Temple and Schur bounds for Mn₃ as a triangle

Sites 1, 3 are Mn⁴⁺ (s = 3/2); site 2 is Mn³⁺ (s = 2). H = Σ J Sᵢ·Sⱼ over 3 bonds (model values, cm⁻¹):
J = 25 on 1–2
J = −20 on 1–3
J = 15 on 2–3
Bound E(S), the lowest energy of total spin S, and find the ground state's spin.

Bounds are rounded outwards (lower ones down, upper ones up), and the terms of Schur's sum are rounded up. Errors and differences come from the printed numbers.

With S(…) summing spins, H is H₀ = −20 S₁·S₃ + 15 S(1,3)·S₂ plus V = 10 S₁·S₂. If S(1,3) has spin a, H₀ has Kambe's levels ε = −17.5 a(a+1) + 7.5 S(S+1) + 30. Also 10 S₁·S₂ ≥ −10×(3/2)×(2 + 1) = −45.

By Weyl, a sector's nth level is at least its nth ε − 45; ρ is this bound for n = 2. Its first Kambe state has ⟨H⟩ = η ≥ E, where each bond of V adds J × projection factors × the dot product of the groups it joins. V's squared elements w to other states follow from 6j symbols, and only nonzero ones are listed. Temple gives E ≥ η − Σw/(ρ − η) if η < ρ. The Schur complement gives E ≥ L if L < ρ and Σ w/(ε − 45 − L) ≤ η − L.

S = 1, 3 multiplets: a = 3 at ε = −165, 2 at −60, 1 at 10.
  η = −165 + 10×(1/2)×(−8) = −205, and ρ = −105.
  To a = 2 at −60: w = 10²×7/10 = 70
  Temple: E ≥ −205 − 70/100 ≥ −205.700.
  Schur: L = −205.696 works, as 70/100.696 ≤ 0.6952 ≤ 0.696.

S = 2, 4 multiplets: a = 3 at ε = −135, 2 at −30, 1 at 40, 0 at 75.
  η = −135 + 10×(1/2)×(−6) = −165, and ρ = −75.
  To a = 2 at −30: w = 10²×9/5 = 180
  Temple: E ≥ −165 − 180/90 ≥ −167.000.
  Schur: L = −166.958 works, as 180/91.958 ≤ 1.9575 ≤ 1.958.

Diagonalization certifies −205.58486 ≤ E(1) ≤ −205.58485. Errors from that upper end, relative to η − E ≈ −205 + 205.58485 = 0.58485, with Schur and Ritz keeping the lowest Kambe states exactly:
  Weyl: ≥ −210 (755%)
  Temple: ≥ −205.700 (20%)
  1 state: ≥ −205.696 (19%), ≤ −205 (100%)
  2 states: ≥ −205.58563 (0.13%), ≤ −205.5805 (0.74%)
Second-order perturbation theory, −205 − 70/105 ≈ −205.667, is too low by 14% of η − E.

For other spins Weyl gives E(3) ≥ −135 from a = 3, E(0) ≥ −120 from a = 2, E(4) ≥ −75 from a = 3, and no less for the rest. So S = 1 is lowest, by between −166.958 + 205.58485 = 38.62685 and −165 + 205.58486 = 40.58486 cm⁻¹.